A pseudospin-7/2 Bose gas with collision energies 7, 8, 0, 3: bounds for all particle numbers

N bosons share the 8 states of a pseudospin f = 7/2, such as the lowest Landau level of a sphere with 7 vortices. With n_F the number of pairs of total spin F = 1, 3, 5, 7,
H = 7 n₁ + 8 n₃ + 3 n₇.
Bound the ground-state energy E_N for every N, and the energy per pair e = lim 2E_N/N².

Bounds are rounded outwards (lower ones down, upper ones up). Gaps and percentages come from the printed numbers.

The energy per pair is linear in the fractions x_F of pairs with each F, and any condensate bounds it from above. In one Zeeman state the x_F are squared Clebsch–Gordan coefficients, and the energies are about 3 for |7/2⟩, 1.615 for |5/2⟩, 3.746 for |3/2⟩ and 4.012 for |1/2⟩. The lowest has x = (0, 0, 6/13, 7/13) and the energy 21/13. Among all superpositions of two Zeeman states, the following have the two lowest interior minima. The state √p |7/2⟩ + √(1 − p) |1/2⟩ has 3 p² + (1721/429) (1 − p)² + (15/13) p(1 − p), which is 37293/18668 ≤ 1.998 at p = 421/718. The state √p |7/2⟩ + √(1 − p) |3/2⟩ has 3 p² + (1607/429) (1 − p)² + (36/13) p(1 − p), which is at most 2.344 at p = 0.594. A search over all 8 amplitudes finds nothing below the best of these, so e ≤ 1.616, with x ≈ (0, 0, 0.462, 0.538).

For k = 1, …, 7, the rank-k multipole's square, N + 2 Σ R_k(F) n_F with the 6j symbol R_k(F) = 8{7/2 7/2 F; 7/2 7/2 k}, isn't negative. So G_k = Σ R_k(F) x_F ≥ −1/(N − 1), which tends to 0. Minimizing over the x_F under such conditions bounds e from below. Start from e ≥ 0 at x₅ = 1, and each time impose the violated one that gains most.
1. G₂ = (85 x₁ + 5 x₃ − 55 x₅ + 49 x₇)/105 is −11/21 there. Imposing G₂ ≥ 0 gives e ≥ 1.586, at x₅ = 49/104 and x₇ = 55/104. In its place, G₁ (which was −0.048) would give 0.173 and G₃ (which was −0.013) would give 0.173.
All 7 now hold. As Σ x_F = 1,
7 x₁ + 8 x₃ + 3 x₇ = 165/104 + (315/104) G₂ + (77/26) x₁ + (163/26) x₃,
so for every N, (165/104) N(N − 1) − (315/104) N ≤ 2E_N ≤ (21/13) N(N − 1).

Unrounded, the best condensate has G₁ ≈ 0.40, G₂ ≈ 0.0095, G₃ ≈ 0.11, G₄ ≈ 0.24, G₅ ≈ 0.18, G₆ ≈ 0.058, G₇ ≈ 0.0076. With its energy rounded up to 1.616, the excess of 0.03 over 1.586 comes from the certificate's terms (multiplier times value in the unrounded state), led by (315/104)·0.00952 for G₂ (96%). The other 4% is rounding.

Any q of the bosons have at least the q-particle ground energy, so that energy per pair also bounds e. It can be taken for the plain H, or after subtracting the best multiples of the G_k.
q | levels | e ≥, plain | e ≥, with G_k | gap | time
2 | 4 | 0.000 | 1.586 | 1.7% | <1 ms
3 | 10 | 0.807 | 1.586 | 1.7% | 30 ms
4 | 24 | 1.076 | 1.586 | 1.7% | 40 ms
6 | 94 | 1.292 | 1.586 | 1.7% | 50 ms
8 | 289 | 1.384 | 1.586 | 1.7% | 0.1 s
Gaps are shares of 61/18 − 1.616, the gain over the mean pair energy. So 1.586 ≤ e ≤ 1.616. With the energy capped at that upper bound, the linear program proves that the optimal condensate has x₁ ≤ 0.010 and a spin per boson, √(15.75 G₁), of 2.41 to 2.51.

At finite N, the bounds on E_N are:
N | ≥ (same certificate) | ≥ (linear program at this N) | ≤ (diagonalization) | ≤ (condensate)
6 | 14.7 | 14.7 | 19.4 | 24.3
8 | 32.3 | 32.3 | 38.8 | 45.3
9 | 43.4 | 43.4 | 50.9 | 58.2
12 | 86.5 | 86.5 | 97.0 | 106.7
16 | 166.1 | 166.1 | 181.0 | 193.9